Weighted clusters for the spin-1/2 XXZ model in a field on the rhombohedral lattice, J = (0.2, 1), Δ = 2, h = 1.5

Spins 1/2 sit on the infinite rhombohedral lattice (triangular layers in ABC stacking). Its 3D cell has one site (A), and A(1,−1,0) is A shifted by (1,−1,0) cells. Each cell's six bonds form two symmetry classes:
class 1, J₁ = 0.2: A–A(1,−1,0), A–A(1,0,1), A–A(0,1,1) (in a layer, making sheets)
class 2, J₂ = 1: A–A(1,0,0), A–A(0,1,0), A–A(0,0,1) (between layers, making a connected net)
H = Σ J (SˣᵢSˣⱼ + SʸᵢSʸⱼ + Δ SᶻᵢSᶻⱼ) − h Σ Sᶻᵢ counts each bond once, with Δ = 2, h = 1.5 and ħ = 1. Bound the ground-state energy per site, e.

Bounds are rounded outwards (lower ones down, upper ones up). Gaps and percentages come from the printed numbers.

Let t₁, t₂ be the means of ⟨SˣSˣ + SʸSʸ⟩ over each class, z₁, z₂ those of ⟨SᶻSᶻ⟩ over each class and m that of ⟨Sᶻ⟩ over the sites. Then e = 0.6 t₁ + 3t₂ + 1.2 z₁ + 6z₂ − 1.5 m. Let each bond take the field (5/24)|J| from each end. One bond splits by its total Sᶻ, with levels −0.2, 0, 7/120, 17/120 in class 1; −1, 0, 7/24, 17/24 in class 2. Term by term, e ≥ −3 × 0.2 − 3 × 1 = −3.6000.

Any state bounds e from above. These repeat a unit along the given cell vectors, perhaps with commuting or disjoint gates on top, so that interval arithmetic can evaluate them on the infinite lattice.
optimized unit | repeated by | e ≤
two unentangled spins | (1,1,0) (1,0,1) (0,1,1) | −1.2 + 10⁻⁶
two spins with 12 commuting gates exp(−iθSᶻSᶻ), one a bond, in local axes | (1,1,0) (1,0,1) (0,1,1) | −1.2895
one 16-site cluster | (3,−1,0) (1,−2,1) (0,2,2) | −1.2518
one 16-site cluster joined by four 4-site gates | (3,−1,0) (1,−2,1) (0,2,2) | −1.2747

For Anderson's cluster bound, spread one cell's total couplings, 0.6 for t₁, 3 for t₂, 1.2 for z₁, 6 for z₂ and −1.5 for m, over the matching terms in a cluster, to make an operator W. Averaged over its symmetry copies, ⟨W⟩ = e in the ground state, so e ≥ λ for its lowest eigenvalue λ. The weights can be tuned, and other terms added with weights that cancel over equivalent places, since neither changes that average. These are six of 50 clusters tried with tuned weights, each the best trade-off of bound and simplicity in its size range, except V, picked as a weaker contrast:
I, a triangle with two of its 22 neighbours: A, A(1,0,0), A(0,0,−1), A(0,1,0), A(0,−1,0)
II, A with six of its twelve neighbours: A, A(1,0,0), A(−1,0,0), A(0,1,0), A(0,−1,0), A(0,0,1), A(0,0,−1)
III, A with eight of its twelve neighbours: A, A(−1,0,−1), A(0,1,1), A(−1,0,0), A(0,1,0), A(0,0,1), A(0,0,−1), A(1,0,0), A(0,−1,0)
IV, a class-1 bond with ten of its 18 neighbours: A, A(1,−1,0), A(1,0,0), A(0,−1,0), A(0,0,1), A(0,0,−1), A(1,−1,1), A(1,−1,−1), A(−1,0,0), A(0,1,0), A(2,−1,0), A(1,−2,0)
V, a class-1 triangle with nine of its 22 neighbours: A, A(1,−1,0), A(0,−1,−1), A(1,0,0), A(0,0,−1), A(1,−1,−1), A(1,0,1), A(−1,0,−1), A(1,−2,−1), A(0,1,0), A(2,−1,0), A(0,−1,−2)
VI, a class-1 bond with twelve of its 18 neighbours: A, A(1,−1,0), A(1,0,0), A(0,−1,0), A(1,0,1), A(0,−1,−1), A(0,0,1), A(0,0,−1), A(1,−1,1), A(1,−1,−1), A(−1,0,0), A(0,1,0), A(2,−1,0), A(1,−2,0)

The table has certified lower bounds on e, with the number of free weights in brackets. The gap is from a row's best bound to the best trial state's energy, relative to that energy's magnitude, 1.2895.
cluster | sites | bonds by class | equal weights | tuned weights | added pair terms | added three-site terms | gap | seconds
I | 5 | 3+4 | −1.8907 | −1.4543 (9) | none free | −1.4543 (16) | 13% | 0.2
II | 7 | 6+6 | −1.8830 | −1.3563 (1) | none free | none free | 5.2% | 0.7
III | 9 | 8+10 | −1.7381 | −1.3198 (18) | −1.3195 (30) | −1.3038 (139) | 1.1% | 11
IV | 12 | 15+12 | −1.8467 | −1.3174 (15) | −1.3173 (25) | −1.2998 (127) | 0.80% | 43
V | 12 | 18+12 | −1.6471 | −1.4695 (5) | −1.4651 (7) | −1.4472 (27) | 12% | 8
VI | 14 | 19+18 | −1.7147 | −1.3151 (22) | −1.3148 (42) | not run | 2.0% | 25
On IV, tuned weights close 95% of the gap from −1.8467, added pair terms 0.018% and added three-site terms 3.1%. The 9 sites of III beat the 12 of V by 0.1434.

Number the sites of II from 1 to 7. Each row's terms share its weight evenly.
for | terms | equal weight | mean in a ground state of that W | tuned weight
t₁ | 2–4, 2–7, 3–5, 3–6, 4–7, 5–6 | 0.6 | 0.009 | 0.6
t₂ | 1–2, 1–3, 1–4, 1–5, 1–6, 1–7 | 3 | −0.093 | 3
z₁ | 2–4, 2–7, 3–5, 3–6, 4–7, 5–6 | 1.2 | 0.241 | 1.2
z₂ | 1–2, 1–3, 1–4, 1–5, 1–6, 1–7 | 6 | −0.227 | 6
m | 1 | −3/14 | −0.445 | −0.789
m | 2, 3, 4, 5, 6, 7 | −9/7 | 0.491 | −0.711
Equal weights let m be −0.445 on site 1 but 0.491 on the equivalent site 2. Tuning gives these two terms the weights −0.79 and −0.12, and both means become 0.013 in a mixture of the tuned W's lowest states. For total Sᶻ = −7/2, −5/2, −3/2, −1/2, 1/2, W's lowest levels are 2.5500, −1.3566, −1.2209, −1.1065, −1.0555, and no other sector goes below the least of them. With these rounded weights, interval Cholesky factorization proves W ≥ −1.3567, so e ≥ −1.3567. The table's −1.3563 comes from a separate certificate, with the weights tuned to seven decimals.

The best lower bound is the table's entry for IV with added three-site terms, whose certificate isn't printed. So −1.2998 ≤ e ≤ −1.2895, which is 0.0895 to 0.0998 below the unentangled state's −1.2. Diagonalizing 15 sites with periods (2,−1,2) (1,2,1) (1,−1,−2) gives an uncertified −1.1016, which the upper bound rules out for the infinite lattice.
uncertified mean | optimum of cluster IV | best trial state | difference × coefficient in e
t₁ | 0.0091 | 0.0065 | −0.0016
t₂ | −0.0705 | −0.0572 | 0.0399
z₁ | 0.2219 | 0.2297 | 0.0094
z₂ | −0.2265 | −0.2329 | −0.0384
m | 0.0008 | 0.0000 | 0.0012
The last column adds up to 0.0105, which differs from cluster IV's gap of 0.0103 owing to rounding.

Retuning cluster IV, without added terms, at other values of h gives these bounds, beside some of its uncertified means:
h | e ≥ | m
0 | −1.2993 | 0.00
0.5 | −1.3037 | 0.01
1 | −1.3096 | 0.01
2 | −1.3279 | 0.02
2.5 | −1.3424 | 0.03
3.5 | −1.3927 | 0.08
Used as a trial state at another h, the original ground state has energy e + (−m)(h − 1.5), which can't be below that row's bound. Since e ≤ −1.2895, h = 3.5 gives m ≤ (−1.3927 + 1.2895)/(−2) ≤ 0.052 and h = 0 gives m ≥ (−1.2993 + 1.2895)/1.5 ≥ −0.007.